Euler–Rayleigh sums for a confined well on the line

(a) A particle on the line is kept in |x| < 1, with ∂ψ/∂n = −2ψ at |x| = 1. It has H = p² − λv, with ħ = 1 and v = |x|. Enclose the coupling λ₁ above which it has a negative level. Also bound the next such coupling λ₂ with the same symmetry.
(b) As in (a), with v = x².
(c) As in (a), with v = |x|³.

Bounds are rounded outwards (lower ones down, upper ones up). Gaps and percentages come from the rounded numbers as printed.

(a) The lowest state f is even, so work on 0 < x < 1. The wall sets f′(1) = −2f(1). The regular solution of −f″ = λvf is Σ(−λ)ᵏfₖ, with f₀ = 1, and each xⁿ in vfₖ puts xⁿ⁺²/((n + 1)(n + 2)) into fₖ₊₁. With cₖ = fₖ(1) + fₖ′(1)/2, Σ(−λ)ᵏcₖ is entire of order ½ and equals Π(1 − λ/λⱼ). Newton's identities give sₖ = Σλⱼ⁻ᵏ, and sₖ^(−1/k) < λ₁ < sₖ₋₁/sₖ.

Order 1:
  f₁ = x³/6
  c₁ = 5/12
  s₁ = c₁ = 5/12
so λ₁ ≥ 2.4.

Order 2:
  f₂ = x⁶/180
  c₂ = 1/45
  s₂ = c₁s₁ − 2c₂ = 25/144 − 2/45 = 31/240
so λ₁ ≥ 2.782 and λ₁ ≤ 3.226.

Order 3:
  f₃ = x⁹/12960
  c₃ = 11/25920
  s₃ = c₁s₂ − c₂s₁ + 3c₃ = 31/576 − 1/108 + 11/8640 = 11/240
so λ₁ ≥ 2.79429 and λ₁ ≤ 2.81819.

Order 4:
  f₄ = x¹²/1710720
  c₄ = 7/1710720
  s₄ = c₁s₃ − c₂s₂ + c₃s₁ − 4c₄ = 11/576 − 31/10800 + 11/62208 − 7/427680 = 3461/211200
so λ₁ ≥ 2.794943 and λ₁ ≤ 2.79688.

Order 5:
  f₅ = x¹⁵/359251200
  c₅ = 17/718502400
  s₅ = c₁s₄ − c₂s₃ + c₃s₂ − c₄s₁ + 5c₅ = 3461/506880 − 11/10800 + 341/6220800 − 7/4105728 + 17/143700480 = 3467/591360
so λ₁ ≥ 2.7949858 and λ₁ ≤ 2.7951544.

So 2.7949858 ≤ λ₁ ≤ 2.7951544, a gap of 0.0060% of λ₁ itself. Numerically (uncertified) λ₁ ≈ 2.79498912. On the same scale the lower bounds 2.4000000, 2.7820000, 2.7942900, 2.7949430 and 2.7949858 miss it by 14%, 0.46%, 0.025%, 0.0017% and 0.00012%, and the upper bounds 3.2260000, 2.8181900, 2.7968800 and 2.7951544 by 15%, 0.83%, 0.068% and 0.0059%.

Removing the first term from s₂, which works best, gives λ₂ ≥ (31/240 − 1/2.7951544²)^(−1/2) ≥ 29.1, against about 31.2 (uncertified).

(b) Order 1:
  f₁ = x⁴/12
  c₁ = 1/4
  s₁ = c₁ = 1/4
so λ₁ ≥ 4.

Order 2:
  f₂ = x⁸/672
  c₂ = 5/672
  s₂ = c₁s₁ − 2c₂ = 1/16 − 5/336 = 1/21
so λ₁ ≥ 4.582 and λ₁ ≤ 5.25.

Order 3:
  f₃ = x¹²/88704
  c₃ = 1/12672
  s₃ = c₁s₂ − c₂s₁ + 3c₃ = 1/84 − 5/2688 + 1/4224 = 19/1848
so λ₁ ≥ 4.59885 and λ₁ ≤ 4.63158.

Order 4:
  f₄ = x¹⁶/21288960
  c₄ = 1/2365440
  s₄ = c₁s₃ − c₂s₂ + c₃s₁ − 4c₄ = 19/7392 − 5/14112 + 1/50688 − 1/591360 = 289/129360
so λ₁ ≥ 4.599657 and λ₁ ≤ 4.602077.

Order 5:
  f₅ = x²⁰/8089804800
  c₅ = 1/735436800
  s₅ = c₁s₄ − c₂s₃ + c₃s₂ − c₄s₁ + 5c₅ = 289/517440 − 95/1241856 + 1/266112 − 1/9461760 + 1/147087360 = 21487/44241120
so λ₁ ≥ 4.5997059 and λ₁ ≤ 4.5998977.

So 4.5997059 ≤ λ₁ ≤ 4.5998977, a gap of 0.0042% of λ₁ itself. Numerically (uncertified) λ₁ ≈ 4.59970924. On the same scale the lower bounds 4.0000000, 4.5820000, 4.5988500, 4.5996570 and 4.5997059 miss it by 13%, 0.39%, 0.019%, 0.0011% and under 0.0001%, and the upper bounds 5.2500000, 4.6315800, 4.6020770 and 4.5998977 by 14%, 0.69%, 0.051% and 0.0041%.

Removing the first term from s₂, which works best, gives λ₂ ≥ (1/21 − 1/4.5998977²)^(−1/2) ≥ 52.8, against about 56.4 (uncertified).

(c) Order 1:
  f₁ = x⁵/20
  c₁ = 7/40
  s₁ = c₁ = 7/40
so λ₁ ≥ 5.714.

Order 2:
  f₂ = x¹⁰/1800
  c₂ = 1/300
  s₂ = c₁s₁ − 2c₂ = 49/1600 − 1/150 = 23/960
so λ₁ ≥ 6.46 and λ₁ ≤ 7.305.

Order 3:
  f₃ = x¹⁵/378000
  c₃ = 17/756000
  s₃ = c₁s₂ − c₂s₁ + 3c₃ = 161/38400 − 7/12000 + 17/252000 = 593/161280
so λ₁ ≥ 6.479 and λ₁ ≤ 6.51603.

Order 4:
  f₄ = x²⁰/143640000
  c₄ = 11/143640000
  s₄ = c₁s₃ − c₂s₂ + c₃s₁ − 4c₄ = 593/921600 − 23/288000 + 17/4320000 − 11/35910000 = 309/544768
so λ₁ ≥ 6.479825 and λ₁ ≤ 6.482273.

So 6.479825 ≤ λ₁ ≤ 6.482273, a gap of 0.038% of λ₁ itself. Numerically (uncertified) λ₁ ≈ 6.4798711. On the same scale the lower bounds 5.714000, 6.460000, 6.479000 and 6.479825 miss it by 12%, 0.31%, 0.013% and 0.00071%, and the upper bounds 7.305000, 6.516030 and 6.482273 by 13%, 0.56% and 0.037%.

Removing the first term from s₂, which works best, gives λ₂ ≥ (23/960 − 1/6.482273²)^(−1/2) ≥ 79, against about 88.9 (uncertified).